Seven quantum particles joined as a network of 15 bonds: bounds from springs

Seven distinguishable particles of mass 1 move in the three-dimensional continuum at zero total momentum. They are bonded along 12, 14, 15, 16, 17, 26, 27, 34, 35, 45, 46, 47, 56, 57, 67, and H = Σpᵢ²/2mᵢ + Σ_bonds v(r), with ħ = 1. Bound the ground-state energy E for v = −1/r and v = r⁴.

Bounds are rounded outwards (lower ones down, upper ones up), and the constants in their formulas in the safe direction. Percentages come from the printed numbers.

If the kinetic energy is at least Σap², with each p conjugate to its bond, then E is at least the sum of the lowest levels e(a) of ap² + v. The naive split divides each particle's 1/2m equally among its bonds. Any springs kr²/2 on the bonds give a split that wastes nothing: if their ground state has ⟨r²⟩ = (3/2)D on a bond, then a = kD²/2 and p = Σₗ⟨rₗ·r⟩pₗ/⟨r²⟩ (optimized Hall–Post). In the tables D, a and e are rounded down in turn, and sums count each bond of a row. For k = 1 the normal modes' z = ω² solve (z − 6)³(z³ − 12z² + 42z − 42) = 0, and are 1.74, 3.66, 6, 6, 6, 6.60, so Σω = ΣD ≈ 13.15.
bonds | naive a | D | a
12, 26, 27 | 1/10 + 1/6 = 4/15 | 0.92855 | 0.43110
14, 15, 46, 47, 56, 57 | 1/10 + 1/10 = 1/5 | 0.83651 | 0.34987
16, 17, 67 | 1/10 + 1/10 = 1/5 | 0.81649 | 0.33332
34, 35 | 1/4 + 1/10 = 7/20 | 1.03931 | 0.54008
45 | 1/10 + 1/10 = 1/5 | 0.81649 | 0.33332

For v = −1/r, scaling gives e(a) = −0.25/a. The best springs obey k ∝ 1/D^(3/2), solved by iteration (0.07 s) and rounded.
bond | naive e | e at k = 1 | tuned k | D | a | e
12 (×3) | −0.9375 | −0.5800 | 0.71 | 1.0588 | 0.3979 | −0.6283
14 (×6) | −1.2500 | −0.7146 | 0.95 | 0.8747 | 0.3634 | −0.6880
16 (×3) | −1.2500 | −0.7501 | 1 | 0.8444 | 0.3565 | −0.7013
34 (×2) | −0.7143 | −0.4629 | 0.44 | 1.4620 | 0.4702 | −0.5317
45 | −1.2500 | −0.7501 | 0.94 | 0.8795 | 0.3635 | −0.6878
Summing over bonds gives E ≥ −16.7411 (naive), −9.9538 (k = 1) and −9.8680 (tuned k). Parabolas α + 0.242 kr²/2 that touch v lie above it, so envelope theory gives Σα + (3/2)Σω ≤ −13.1569 + 17.8324 × √0.242, and E ≤ −4.3845. A Gaussian with variances sD has ⟨H⟩ ≤ 4.4581/s − 12.220/√s, so E ≤ −8.3739 at s = 0.532. Write it as exp(−ρ²/4s). Any function of this hyperradius ρ sees at most −0.99069∇² − 49.649/ρ in 18 dimensions, the operator that reproduces those terms, so E ≤ −8.6096.
Thus −9.8680 ≤ E ≤ −8.6096. Relative to the best upper bound, the three splits fall short by 94%, 16% and 15%, and the envelope misses by 49%. Tuning the springs closes 6% of the gap left at k = 1.

For v = r⁴, scaling gives e(a) ≥ 3.79967 a^(2/3). The best springs obey k ∝ D, solved by iteration (0.06 s) and rounded.
bond | naive e | e at k = 1 | tuned k | D | a | e
12 (×3) | 1.574 | 2.16835 | 0.92 | 0.97876 | 0.44066 | 2.20029
14 (×6) | 1.299 | 1.88661 | 0.85 | 0.90279 | 0.34638 | 1.87404
16 (×3) | 1.299 | 1.82664 | 0.84 | 0.88216 | 0.32684 | 1.80289
34 (×2) | 1.887 | 2.51990 | 1 | 1.05647 | 0.55806 | 2.57552
45 | 1.299 | 1.82664 | 0.83 | 0.87621 | 0.31861 | 1.77249
Summing over bonds gives E ≥ 21.486 (naive), 30.17107 (k = 1) and 30.17731 (tuned k). Parabolas α + 3.43 kr²/2 that touch v lie below it, so envelope theory gives Σα + (3/2)Σω ≥ −8.589 + 18.553 × √3.43, and E ≥ 25.771. A Gaussian with variances sD has ⟨H⟩ ≤ 4.6384/s + 196.49 s², so E ≤ 30.559 at s = 0.228. Functions of its hyperradius see at most −1.0308∇² + 0.54581 ρ⁴ in 18 dimensions, so E ≤ 30.459.
Thus 30.17731 ≤ E ≤ 30.459. Relative to the best upper bound, the three splits fall short by 29%, 0.95% and 0.92%, and the envelope misses by 15%. Tuning the springs closes 2% of the gap left at k = 1.